The zero-point energy of springs on a graph of six sites and six bonds

Each site has a position x and a momentum p = −i∂/∂x. Enclose the lowest eigenvalue E₀ of
  (a) 2H = Σ pᵢ² + x₁² + x₂² + x₃² + x₄² + 2x₅² + x₆² + 3(x₁ − x₂)² + 3(x₂ − x₃)² + 2(x₂ − x₄)² + 2(x₂ − x₅)² + 3(x₄ − x₅)² + 3(x₅ − x₆)²
  (b) 2H = Σ pᵢ² + 4x₁² + x₂² + 4x₃² + 2x₄² + 2x₅² + 4x₆² + 4(x₁ − x₂)² + 4(x₂ − x₃)² + (x₂ − x₄)² + 3(x₂ − x₅)² + (x₄ − x₅)² + 4(x₅ − x₆)²

Bounds are rounded outwards (lower ones down, upper ones up), and the rounded matrix W has its diagonal lowered where the proof needs it. Percentages come from the rounded numbers as printed.

(a) The potential is xᵀKx/2, with K = [[4, −3, 0, 0, 0, 0], [−3, 11, −3, −2, −2, 0], [0, −3, 4, 0, 0, 0], [0, −2, 0, 6, −3, 0], [0, −2, 0, −3, 10, −3], [0, 0, 0, 0, −3, 4]]. Dropping the springs gives E₀ ≥ 5/2 + √2/2 ≥ 3.2071, and a product of Gaussians gives E₀ ≤ ½Σ√Kᵢᵢ = 3 + √6/2 + √10/2 + √11/2 ≤ 7.4642. The exact answer is ½ tr √K, so let W be a rounded, symmetric √K. With A = ∇ + Wx and R = K − W², 2H = A†·A + ΣWᵢᵢ + xᵀRx. If R is diagonally dominant then R ⪰ 0, and ½ tr W is a lower bound. The energy of the state exp(−xᵀWx/2) exceeds that by ¼ tr(RW⁻¹), which is at most (tr R)/(4w) if W ⪰ w > 0.

Keeping only the diagonal and the bonds, take W = [[1.5, −0.6, 0, 0, 0, 0], [−0.6, 2.9, −0.6, −0.4, −0.4, 0], [0, −0.6, 1.5, 0, 0, 0], [0, −0.4, 0, 2, −0.6, 0], [0, −0.4, 0, −0.6, 2.8, −0.6], [0, 0, 0, 0, −0.6, 1.6]].
Then R = [[1.39, −0.36, −0.36, −0.24, −0.24, 0], [−0.36, 1.55, −0.36, −0.28, 0.04, −0.24], [−0.36, −0.36, 1.39, −0.24, −0.24, 0], [−0.24, −0.28, −0.24, 1.48, −0.28, −0.36], [−0.24, 0.04, −0.24, −0.28, 1.28, −0.36], [0, −0.24, 0, −0.36, −0.36, 1.08]], whose diagonal dominates by 0.19, 0.27, 0.19, 0.08, 0.12, 0.12. So E₀ ≥ 6.15. Gershgorin's discs give w = 0.9, and E₀ ≤ 6.15 + 8.17/(4·0.9) = 3031/360 ≤ 8.4195, which does not improve on the earlier upper bound.

Take W = [[1.75, −0.6, −0.1, −0.05, −0.05, 0], [−0.6, 3.05, −0.6, −0.45, −0.4, −0.05], [−0.1, −0.6, 1.75, −0.05, −0.05, 0], [−0.05, −0.45, −0.05, 2.2, −0.6, −0.1], [−0.05, −0.4, −0.05, −0.6, 2.95, −0.65], [0, −0.05, 0, −0.1, −0.65, 1.8]].
Then R = [[0.5625, −0.2225, −0.015, −0.1075, −0.04, −0.0675], [−0.2225, 0.6125, −0.2225, 0.0575, 0.0375, −0.0625], [−0.015, −0.2225, 0.5625, −0.1075, −0.04, −0.0675], [−0.1075, 0.0575, −0.1075, 0.5825, −0.16, −0.0125], [−0.04, 0.0375, −0.04, −0.16, 0.35, 0.0075], [−0.0675, −0.0625, −0.0675, −0.0125, 0.0075, 0.325]], whose diagonal dominates by 0.11, 0.01, 0.11, 0.1375, 0.065, 0.1075. So E₀ ≥ 6.75. Gershgorin's discs give w = 0.95, and E₀ ≤ 6.75 + 2.995/(4·0.95) = 5729/760 ≤ 7.5382, which does not improve on the earlier upper bound.

Hence 6.75 ≤ E₀ ≤ 7.4642, a gap of 17% of the upper bound on what the springs add (7.4642 − 3.2071 = 4.2571). Numerically (uncertified) E₀ ≈ 7.0895, so the upper bound has 52% of the slack.

(b) Now K = [[8, −4, 0, 0, 0, 0], [−4, 13, −4, −1, −3, 0], [0, −4, 8, 0, 0, 0], [0, −1, 0, 4, −1, 0], [0, −3, 0, −1, 10, −4], [0, 0, 0, 0, −4, 8]]. Without springs, E₀ ≥ 7/2 + √2 ≥ 4.9142, and a product of Gaussians gives E₀ ≤ ½Σ√Kᵢᵢ = 1 + 3√2 + √10/2 + √13/2 ≤ 8.6266.

Keeping only the diagonal and the bonds, take W = [[2.5, −0.7, 0, 0, 0, 0], [−0.7, 3.3, −0.7, −0.2, −0.5, 0], [0, −0.7, 2.5, 0, 0, 0], [0, −0.2, 0, 1.8, −0.2, 0], [0, −0.5, 0, −0.2, 2.8, −0.7], [0, 0, 0, 0, −0.7, 2.6]].
Then R = [[1.26, 0.06, −0.49, −0.14, −0.35, 0], [0.06, 0.84, 0.06, −0.08, 0.01, −0.35], [−0.49, 0.06, 1.26, −0.14, −0.35, 0], [−0.14, −0.08, −0.14, 0.68, −0.18, −0.14], [−0.35, 0.01, −0.35, −0.18, 1.38, −0.22], [0, −0.35, 0, −0.14, −0.22, 0.75]], whose diagonal dominates by 0.22, 0.28, 0.22, 0, 0.27, 0.04. So E₀ ≥ 7.75. Gershgorin's discs give w = 1.2, and E₀ ≤ 7.75 + 6.17/(4·1.2) = 4337/480 ≤ 9.0355, which does not improve on the earlier upper bound.

Take W = [[2.65, −0.65, −0.1, −0.05, −0.05, 0], [−0.65, 3.35, −0.65, −0.2, −0.5, −0.05], [−0.1, −0.65, 2.65, −0.05, −0.05, 0], [−0.05, −0.2, −0.05, 1.85, −0.25, −0.05], [−0.05, −0.5, −0.05, −0.25, 2.95, −0.7], [0, −0.05, 0, −0.05, −0.7, 2.65]].
Then R = [[0.54, −0.2, 0.1025, 0.0775, −0.0625, −0.07], [−0.2, 0.64, −0.2, −0.1525, 0, −0.06], [0.1025, −0.2, 0.54, 0.0775, −0.0625, −0.07], [0.0775, −0.1525, 0.0775, 0.4675, 0.06, 0.04], [−0.0625, 0, −0.0625, 0.06, 0.49, −0.1175], [−0.07, −0.06, −0.07, 0.04, −0.1175, 0.4825]], whose diagonal dominates by 0.0275, 0.0275, 0.0275, 0.06, 0.1875, 0.125. So E₀ ≥ 8.05. Gershgorin's discs give w = 1.25, and E₀ ≤ 8.05 + 3.16/(4·1.25) = 8.682, which does not improve on the earlier upper bound.

Hence 8.05 ≤ E₀ ≤ 8.6266, a gap of 16% of the upper bound on what the springs add (8.6266 − 4.9142 = 3.7124). Numerically E₀ ≈ 8.3431, so the lower bound has 51% of the slack.